How much charge puts FH⁹⁺'s 3dδ level at −4.5?

An electron in ℝ³ has H = −½Δ − λ(9/r_A + 1/r_B) in atomic units, with A and B fixed 1 apart. 3dδ is the lowest level with axial angular momentum 2. We enclose the coupling λ at which its energy is −4.5.

Bounds are rounded outwards (lower ones down, upper ones up), and the denominator ⟨P·WP⟩ is rounded down. Gaps come from the printed bounds.

Put ξ = r_A+r_B, η = r_B−r_A and ψ = (x+iy)²e^(−1.5ξ)P(ξ,η), with AB along z. Times 2r_Ar_B, the equation becomes LP = λWP, with W = 10ξ + 8η ≥ 2 and
LP = −(ξ²−1)(P_ξξ − 3P_ξ) − 6ξ(P_ξ − 1.5P) − (1−η²)(P_ηη − 2.25P) + 6ηP_η.
L is symmetric for the weight [(ξ²−1)(1−η²)]²e^(−3ξ), under which ξ and η are independent, with ⟨ξ⟩ = 47/21, ⟨ξ²⟩ = 115/21, ⟨η²⟩ = 1/7, ⟨η⁴⟩ = 1/21, ⟨η⁶⟩ = 5/231, ⟨η⁸⟩ = 5/429 and ⟨η¹⁰⟩ = 1/143.

λ is the lowest eigenvalue of this problem, and Temple's bound needs a floor ρ under the second. The values of 1/λ are the eigenvalues of the attraction relative to −½Δ + 4.5. For one charge Z they are (1/3)Z times 1/3 (once), 1/4, 1/5, …, from hydrogen's levels at m = 2. By Weyl's inequality, the sum's second is at most A's second plus B's first. So 1/λ₂ ≤ (3)(1/4) + (1/3)(1/3), and ρ = 36/31 will do. Adding the two top ones already gives λ ≥ 9/10.

L acts as
L(1) = 2.25 + 9ξ − 2.25η²,
L(η) = 8.25η + 9ξη − 2.25η³,
L(η²) = −2 + 16.25η² + 9ξη² − 2.25η⁴,
L(η³) = −6η + 26.25η³ + 9ξη³ − 2.25η⁵,
so P = 3 + 4η + 3η² + η³ has LP = 0.75 + 27ξ + 27η + 36ξη + 42η² + 27ξη² + 17.25η³ + 9ξη³ − 6.75η⁴ − 2.25η⁵ and WP = 30ξ + 24η + 40ξη + 32η² + 30ξη² + 24η³ + 10ξη³ + 8η⁴.
Then ⟨P·LP⟩/⟨P·WP⟩ ≈ 341.1857/368.6345, the mean, is between 0.92553 and 0.92554, so λ ≤ 0.92554. The residual f = LP − 0.93WP is
0.75 − 0.9ξ + 4.68η − 1.2ξη + 12.24η² − 0.9ξη² − 5.07η³ − 0.3ξη³ − 14.19η⁴ − 2.25η⁵.
Averaged over η, f² is about 5.405 − 4.931ξ + 1.322ξ², and its exact coefficients give ⟨f²⟩ ≤ 1.61. The variance is at most ⟨f²/W⟩/⟨P·WP⟩, and W ≥ 2 puts that under 1.61/(2×368.6345) ≤ 0.00219. Temple's bound, mean − variance/(ρ − mean), is λ ≥ 0.92553 − 0.00219/(36/31 − 0.92554) ≥ 0.9162.

Goerisch's device recovers what W ≥ 2 wastes: for any polynomial w, ⟨f²/W⟩ ≤ 2⟨fw⟩ − ⟨Ww²⟩ + ⟨(f−Ww)²⟩/2. From 0.805 at w = 0, the best w of degrees (0,1) in ξ and η gives 0.589 (λ ≥ 0.91875), (1,2) gives 0.388 (λ ≥ 0.92106), (1,4) gives 0.0915 (λ ≥ 0.92447), (2,6) gives 0.0688 (λ ≥ 0.92473) and (4,8) gives 0.0645 (λ ≥ 0.92478).

At w = 0, dropping any term but the 3 from 3 + 4η + 3η² + η³ leaves only λ ≤ 0.983 without 4η, [0.513, 0.937] without 3η² and [0.876, 0.927] without η³.

Lehmann's method maximizes Temple's bound over all P of given degrees in ξ and η, still with ρ = 36/31. The small w has the same degrees as P, and the large w, which the gap refers to, one more in ξ and two more in η. Each row raises whichever degree turns out to help more.
degrees | λ ≥ (small w) | λ ≥ (large w) | λ ≤ | gap/λ | time
(0,0) | none | 0.838 | 0.987 | 16% | 2 ms
(0,1) | 0.829 | 0.914 | 0.934 | 2.2% | 4 ms
(0,2) | 0.9110 | 0.9231 | 0.9261 | 0.32% | 6 ms
(0,3) | 0.92203 | 0.92482 | 0.92546 | 0.069% | 9 ms
(1,3) | 0.92461 | 0.92513 | 0.92533 | 0.022% | 20 ms
(1,4) | 0.925079 | 0.925251 | 0.925305 | 0.0058% | 30 ms
(2,4) | 0.925243 | 0.925286 | 0.925300 | 0.0015% | 50 ms
(3,4) | 0.9252665 | 0.9252922 | 0.9252992 | 0.00076% | 0.1 s
(3,5) | 0.9252932 | 0.9252971 | 0.9252986 | 0.00016% | 0.1 s

By scaling, charges 9 and 1 at the distance λ have the energy (−4.5)/λ². By the virial theorem, distance times energy falls as they part, so FH⁹⁺ at 1 has 3dδ below (−4.5)/0.925299 ≤ −4.863.